A one-dimensional cluster A₂B₂ with contact forces

The real line holds two bosons A of mass 4 and two bosons B of mass 9. H = Σpᵢ²/2mᵢ + Σgᵢⱼδ(xᵢ − xⱼ) over six pairs (ħ = 1), where g(AA) = −1, g(AB) = −2 and g(BB) = −1. Is A₂B₂ stable, and where is the bottom E of its spectrum?

Decimal bounds, including those on the margin of stability, are rounded outwards (lower ones down, upper ones up). Percentages come from the printed bounds.

A pair of reduced mass μ has the cusp exp(−κ|x|), with κ = −μg: κ(AA) = 1 × 2 = 2, κ(AB) = 2 × 36/13 = 72/13 and κ(BB) = 1 × 9/2 = 9/2. So A₂ is bound at −½ × 2 × 1 = −1, AB is bound at −½ × 72/13 × 2 = −72/13 and B₂ is bound at −½ × 9/2 × 1 = −9/4.

Hall–Post: the internal kinetic energy is the sum of the pairs' relative ones with weights (mᵢ + mⱼ)/26, and each weight divides that pair's energy. That gives E ≥ −1/(4/13) − 4 × (72/13)/(1/2) − (9/4)/(9/13) = −1321/26 ≥ −50.8077.

Barta: E is at least the least Hψ/ψ of any positive ψ. The product ψ of the six cusps cancels every δ, and decays in each gap at the rate a = Σκ of the pairs spanning it. With vᵢ = −∂ᵢ ln ψ/mᵢ, the four orderings up to reflection have
ordering | a | v | Hψ/ψ = −Σ½mv² | probability, rounded to sum to 1
AABB | 170/13, 288/13, 405/26 | −85/26, −59/26, 19/26, 45/26 | −7225/338 − 3481/338 − 3249/1352 − 18225/1352 = −2473/52 | 0.2825
ABAB | 170/13, 457/26, 405/26 | −85/26, −1/2, 1/2, 45/26 | −7225/338 − 9/8 − 1/2 − 18225/1352 = −1897/52 | 0.3560
ABBA | 170/13, 457/26, 170/13 | −85/26, −1/2, 1/2, 85/26 | −7225/338 − 9/8 − 9/8 − 7225/338 = −30421/676 | 0.2121
BAAB | 405/26, 457/26, 405/26 | −45/26, −1/2, 1/2, 45/26 | −18225/1352 − 1/2 − 1/2 − 18225/1352 = −18901/676 | 0.1494
The least value, in AABB, proves E ≥ −2473/52 ≥ −47.5577. The probabilities go as 1/Πa, halved for ABBA and BAAB with no separate mirror image, and averaging with their unrounded values gives E ≤ −40.1431.

The v need not be a gradient. Squaring ∂ᵢ + mᵢvᵢ proves E ≥ −max Σ½mv² whenever the separation speeds of two neighbours, before and after their exchange, add up to at least −2g: 2 for AA, 4 for AB and 2 for BB. The optimum rounds to this, with v reversed and negated in mirror images.
ordering | v | Σ½mv²
AABB | −3.04, −2.04, 0.63, 1.63 | 40.5485
ABAB | −3.18, −0.78, 0.55, 1.95 | 40.67885
ABBA | −3.1, −0.5, 0.5, 3.1 | 40.69
BAAB | −2.1, −0.5, 0.5, 2.1 | 40.69
In ABAB, for instance, AB has 2.4 + 1.6 = 4 with BAAB, BA has 1.33 + 2.67 = 4 with AABB and AB has 1.4 + 2.6 = 4 with ABBA. Hence E ≥ −40.69.

For an upper bound, let the rate in a gap depend freely on the two groups that it separates: a = 12.6 for A–AB₂, 16.5 for B–A₂B, 21.2 for A₂–B₂ and 18.4 for AB–AB.
ordering | probability | v | Σ½mv² | contacts Σga
AABB | 0.2988 | −3.15, −2.15, 47/90, 11/6 | 45.44 | −12.6 − 42.4 − 16.5 = −71.5
ABAB | 0.3443 | −3.15, −29/45, 0.475, 11/6 | 37.29 | −25.2 − 36.8 − 33 = −95
ABBA | 0.2254 | −3.15, −29/45, 29/45, 3.15 | 43.43 | −25.2 − 18.4 − 25.2 = −68.8
BAAB | 0.1315 | −11/6, −0.475, 0.475, 11/6 | 31.15 | −33 − 18.4 − 33 = −84.4
The unrounded entries give E ≤ −40.3751, and sums of 3, 8 and 24 such functions, with identical particles told apart and then symmetrized, give −40.4342, −40.4685 and −40.4744 (1.2 s).

Against E ≤ −40.4744, relative gaps are 26% for Hall–Post, 18% for Barta and 0.41% for the unrounded v, whose bound is −40.6408 (10 ms). Uncertified, the optimum's multipliers (and the trial state) give probability 0.332 (0.343) to ABAB, 0.322 (0.308) to AABB and 0.235 (0.226) to ABBA, the trial state's three likeliest orderings, while ⟨δ⟩ is 6.25 (6.22) for AA, 8.29 (8.22) for AB and 8.69 (8.93) for BB.

The same bound on the fragments gives thresholds of at least −17.8796 for A + AB₂, at least −14.9509 for B + A₂B, −144/13 for AB + AB and −13/4 for A₂ + B₂. So A₂B₂ is stable, by at least 22.5948, or about 56% of |E|.